LiH₂⁴⁺ as a scalene triangle, lowest π state: a lower bound from the local energy of a combination of Slater functions

An electron moves around these fixed nuclei, with positions (x, y, z) in bohr:
  1: charge 3 at (−0.08, 0.01, 0)
  2: charge 1 at (0.9, 0.7, 0)
  3: charge 1 at (1.2, −0.88, 0)
E is the lowest level that is odd in z. In atomic units, without the constant repulsion between the nuclei, H = −∇²/2 + V, where V is the sum over the nuclei of −(charge)/(distance from the nucleus). The lowest such state is χ = z times a positive function, as it has no nodes beyond those that its symmetry forces. Since ∇²χ = 0, ∇²(χf) = χΔf, where Δf = ∇²f + 2∇χ·∇f/χ.
A variational calculation with many Gaussians gives E ≈ −2.2945 (computed). The task is to prove a lower bound without a basis set.

Terms that are alike share a coefficient, and are written as sums:
  Σ is over all the nuclei
  Σ_A is over nucleus 1
  Σ_B is over nucleus 2
  Σ_C is over nucleus 3
  Σ_K is over the pair (1, 2), 1.2 apart
  Σ_L is over the pair (1, 3), 1.6 apart
  Σ_M is over the pair (2, 3), 1.6 apart
Inside a sum, a is the electron's distance from the first nucleus and b from the second. So |∇a| = 1 and Δa = 4/a, and c = ∇a·∇b is the cosine of the angle between the directions to the two nuclei. Also r² = x² + y² + z².

For a positive function P, which may have cusps but no kink across a surface, the local energy of φ = χP is
  W = Hφ/φ = V − ΔP/(2P).
For any state ψ of this symmetry, integration by parts gives ⟨ψ|H − W|ψ⟩ = ∫|∇ψ − ψ∇φ/φ|²/2 ≥ 0, so E ≥ inf W (Barta's inequality). If P is a linear combination of fixed functions, W ≥ a given bound is one linear constraint on the coefficients for each point, so the best bound comes from linear programs, and needs no integrals. Only a few constraints are active. Adding a multiple of f to P changes W at the rate ((V − W)f − Δf/2)/P. The sum of these rates, weighted by the active constraints' Lagrange multipliers, is the rate at which the best bound starts to change, so it gives the coefficient's sign. The exception is an f that outgrows P far away, as a negative coefficient would then make P negative. Limits are for ε → 0⁺. Where W diverges, the constraint is that its leading coefficient is not negative, and the rates are those of that coefficient. The rates use the printed coefficients. Multipliers and optimized values are only computed. The multipliers add up to 1, apart from those where W diverges, and negligible ones are left out. “Proved” means that P > 0 and W ≥ the bound were verified for all configurations by interval arithmetic on boxes, with 1/r as a coordinate far away, and with each pole bounded through its coefficient. Proved bounds are rounded down, and the gaps and their percentages come from the bounds and E as printed.

Far away, W tends to −k²/2 if P falls off as exp(−kr), so the bound can only approach E if k ≤ √(−2E) ≈ 2.14. Start with equal orbitals on all the nuclei, P = Σ(exp(−1.9a)). At a nucleus, W has a pole with coefficient 3.8/P minus the charge. For one nucleus of each kind:
  nucleus 1: P ≈ 1.154, coefficient 0.293
  nucleus 2: P ≈ 1.150, coefficient 2.304
  nucleus 3: P ≈ 1.099, coefficient 2.458
No pole is negative, and E ≥ −3.83 is proved, which leaves a gap of 1.5 to the computed E. W is lowest at (0.4, 0, 0), 0.48 from nucleus 1, which is constraint (1).

Each new term comes from a scan of simple ones, with exponents and constants sized from the variational calculation. Every candidate in turn is added, with all the coefficients roughly optimized, and is set aside if that fails or makes them very large. One of the rest is picked by how close its bound comes to the computed E, with a penalty for a long formula. The other candidates shown are sampled afterwards, favouring those that gain, but leaving out any that beat it or nearly tie. Pairs of the candidates shown are tried too, though some may be skipped. A pair is kept only if it looks clearly better than those tried that include the term picked and have no tiny coefficient. The search also tries dropping a term that it added earlier. These tries are reported only when they are adopted.

Round 1. About 130 candidates are tried for a term βf, including these:
  f = Σ_L(exp(−1.9a)/(1 + b)), Δf = Σ_L((−7.6/(a(1 + b)) + 3.61/(1 + b) − 4/(b(1 + b)²) + 3.8c/(1 + b)² + 2/(1 + b)³) exp(−1.9a)).
  f = Σ_L(exp(−1.9a − 0.95b)), Δf = Σ_L((−7.6/a − 3.8/b + 0.9025(5 + 4c)) exp(−1.9a − 0.95b)).
  f = Σ_B(exp(−3a)), Δf = Σ_B((9 − 12/a) exp(−3a)).
  f = Σ_M(ab exp(−1.5a − 1.5b)), Δf = Σ_M((4a/b + 4b/a − 9a − 9b + 2c + 4.5ab − 3ac − 3bc + 4.5abc) exp(−1.5a − 1.5b)).
  f = Σ_L((a − b) exp(−1.9a)), Δf = Σ_L((4/a − 7.6(a − b)/a − 4/b + 3.8(c − 1) + 3.61(a − b)) exp(−1.9a)).
  f = z² exp(−3√(1 + r²)), Δf = (6 + 9r²z²/(1 + r²) + 3r²z²/((1 + r²)√(1 + r²)) − 27z²/√(1 + r²)) exp(−3√(1 + r²)).
  f = Σ_L(exp(−0.95a − 1.9b)), Δf = Σ_L((−3.8/a − 7.6/b + 0.9025(5 + 4c)) exp(−0.95a − 1.9b)).
With all the coefficients optimized again:
  f | rate at (1) | best β | bound
  Σ_L(exp(−1.9a)/(1 + b)) | 0.74 | 7.8 | −2.80
  Σ_L(exp(−1.9a − 0.95b)) | 0.75 | 6.3 | −2.97
  Σ_B(exp(−3a)) | −0.21 | −0.53 | −3.70
  Σ_M(ab exp(−1.5a − 1.5b)) | −0.12 | −3.1 | −3.59
  Σ_L((a − b) exp(−1.9a)) | −0.27 | no gain (meaning under about 1% of what is left to gain)
  z² exp(−3√(1 + r²)) | −0.17 | −2.8 | −3.35
  Σ_L(exp(−0.95a − 1.9b)) | 0.16 | 1.5 | −3.76
Keep Σ_L(exp(−1.9a)/(1 + b)), so that P = Σ(exp(−1.9a)) + β Σ_L(exp(−1.9a)/(1 + b)).
With β = 8, E ≥ −2.81 is proved, which leaves a gap of 0.52.
At the optimum, the active constraint is:
  (1) (0.34, 0.51, 0), 0.59 from nucleus 2: multiplier 1

Round 2. About 130 candidates are tried for a term γf, including these:
  f = Σ_C(exp(−3a)), Δf = Σ_C((9 − 12/a) exp(−3a)).
  f = Σ_L(ab exp(−3a − 3b)), Δf = Σ_L((4a/b + 4b/a − 6a(3 + c) − 6b(3 + c) + 2c + 18ab(1 + c)) exp(−3a − 3b)).
  f = Σ_C(a³ exp(−1.9a)), Δf = Σ_C((18a − 19a² + 3.61a³) exp(−1.9a)). It outgrows P far away, so γ ≥ 0.
  f = Σ_L(ab exp(−1.5a − 1.5b)), Δf = Σ_L((4a/b + 4b/a − 9a − 9b + 2c + 4.5ab − 3ac − 3bc + 4.5abc) exp(−1.5a − 1.5b)).
  f = Σ_K(exp(−0.95a − 0.95b)), Δf = Σ_K((−3.8/a − 3.8/b + 1.805(1 + c)) exp(−0.95a − 0.95b)).
  f = Σ_A(exp(−3a)), Δf = Σ_A((9 − 12/a) exp(−3a)).
  f = Σ_K(exp(−1.52a − 0.38b)), Δf = Σ_K((−6.08/a − 1.52/b + 0.1444(17 + 8c)) exp(−1.52a − 0.38b)).
With all the coefficients optimized again:
  f | rate at (1) | best γ | bound
  Σ_C(exp(−3a)) | −0.024 | −0.62 | −2.79
  Σ_L(ab exp(−3a − 3b)) | −0.00025 | no gain
  Σ_C(a³ exp(−1.9a)) | −0.44 | no gain
  Σ_L(ab exp(−1.5a − 1.5b)) | −0.048 | −1.6 | −2.73
  Σ_K(exp(−0.95a − 0.95b)) | 0.38 | 6.7 | −2.50
  Σ_A(exp(−3a)) | 0.054 | 1.2 | −2.75
  Σ_K(exp(−1.52a − 0.38b)) | 0.21 | 3.3 | −2.59
Keep Σ_K(exp(−0.95a − 0.95b)), so that P = Σ(exp(−1.9a)) + β Σ_L(exp(−1.9a)/(1 + b)) + γ Σ_K(exp(−0.95a − 0.95b)).
With γ = 7 and β = 20, E ≥ −2.51 is proved, which leaves a gap of 0.22.
At the optimum, the active constraint is:
  (1) (0.7, −0.5, 1.2), 1.4 from nucleus 3: multiplier 1

Round 3. About 130 candidates are tried for a term δf, including these:
  f = Σ_L(ab exp(−1.5a − 1.5b)).
  f = Σ_L(ab exp(−3a − 3b)).
  f = Σ_M((a + b) exp(−0.95a − 0.95b)), Δf = Σ_M((4/a − 3.8(a + b)/a + 4/b − 3.8(a + b)/b − 3.8(1 + c) + 1.805(1 + c)(a + b)) exp(−0.95a − 0.95b)). It outgrows P far away, so δ ≥ 0.
  f = Σ_L(b² exp(−1.9a)), Δf = Σ_L((10 − 7.6b²/a + 3.61b² − 7.6bc) exp(−1.9a)). It outgrows P far away, so δ ≥ 0.
With all the coefficients optimized again:
  f | rate at (1) | best δ | bound
  Σ_L(ab exp(−1.5a − 1.5b)) | 0.029 | 4.1 | −2.438
  Σ_L(ab exp(−3a − 3b)) | −0.00053 | −24 | −2.492
  Σ_M((a + b) exp(−0.95a − 0.95b)) | 0.075 | 0.73 | −2.461
  Σ_L(b² exp(−1.9a)) | −0.17 | no gain
Keep Σ_L(ab exp(−1.5a − 1.5b)), so that P = Σ(exp(−1.9a)) + β Σ_L(exp(−1.9a)/(1 + b)) + γ Σ_K(exp(−0.95a − 0.95b)) + δ Σ_L(ab exp(−1.5a − 1.5b)).
With δ = 4, γ = 8 and β = 28, E ≥ −2.44 is proved, which leaves a gap of 0.15.
At the optimum, the active constraints are:
  (1) (−0.5, 0.7, 0), 0.81 from nucleus 1: multiplier 0.8
  (2) (1.4, −0.1, 0.7), 1.1 from nucleus 3: multiplier 0.2

Round 4. So far k = 1.9. Try other values in P = Σ(exp(−ka)) + β Σ_L(exp(−ka)/(1 + b)) + γ Σ_K(exp(−0.5ka − 0.5kb)) + δ Σ_L(ab exp(−1.5a − 1.5b)), optimizing the coefficients for each:
  k = 1.5: −2.762
  k = 1.7: set aside (meaning that the optimization failed, or made a coefficient far larger)
  k = 1.8: −2.479
  k = 1.9: −2.438
  k = 2: −2.461
  k = 2.1: −2.536
So k stays at 1.9.

Round 5. About 120 candidates are tried for a term ηf, including these:
  f = y exp(−1.9√(1 + r²))/(1 + r²), Δf = (−13.3y/((1 + r²)√(1 + r²)) − 14y/(1 + r²)² + 3.61r²y/(1 + r²)² + 9.5r²y/((1 + r²)²√(1 + r²)) + 8r²y/(1 + r²)³) exp(−1.9√(1 + r²)).
  f = Σ_L(exp(−3a − 3b)), Δf = Σ_L((−12/a − 12/b + 18 + 18c) exp(−3a − 3b)).
  f = Σ_K(exp(−1.52a − 0.38b)).
  f = Σ_L(b exp(−1.9a)), Δf = Σ_L((4/b − 7.6b/a + 3.61b − 3.8c) exp(−1.9a)). It outgrows P far away, so η ≥ 0.
With all the coefficients optimized again:
  f | rates at (1), (2) | weighted sum | best η | bound
  y exp(−1.9√(1 + r²))/(1 + r²) | 0.035, −0.00027 | 0.028 | 3.6 | −2.393
  Σ_L(exp(−3a − 3b)) | −0.00027, −0.00086 | −0.00039 | −35 | −2.428
  Σ_K(exp(−1.52a − 0.38b)) | 0.019, −0.010 | 0.013 | 2.2 | −2.407
  Σ_L(b exp(−1.9a)) | 0.14, −0.052 | 0.10 | 0.34 | −2.415
Keep y exp(−1.9√(1 + r²))/(1 + r²), so that P = Σ(exp(−1.9a)) + β Σ_L(exp(−1.9a)/(1 + b)) + γ Σ_K(exp(−0.95a − 0.95b)) + δ Σ_L(ab exp(−1.5a − 1.5b)) + ηy exp(−1.9√(1 + r²))/(1 + r²).
With η = 3.6, δ = 13, γ = 7 and β = 32, E ≥ −2.394 is proved, which leaves a gap of 0.10.

So far, P = Σ(exp(−1.9a)) + 32 Σ_L(exp(−1.9a)/(1 + b)) + 7 Σ_K(exp(−0.95a − 0.95b)) + 13 Σ_L(ab exp(−1.5a − 1.5b)) + 3.6y exp(−1.9√(1 + r²))/(1 + r²)
gives E ≥ −2.394. The gap is 4.3% of the binding energy, −E.

The search went further. Those steps are left out, as each gained little or was not proved, but they did lead to a better bound. The best one proved is E ≥ −2.386, which leaves a gap of 0.092, and comes from
  P = Σ(exp(−1.9a)) + 25 Σ_L(exp(−1.9a)/(1 + b)) + 6 Σ_K(exp(−0.95a − 0.95b)) + 9 Σ_L(ab exp(−1.5a − 1.5b)) + 3y exp(−1.9√(1 + r²))/(1 + r²) + Σ_A(a² exp(−3a)).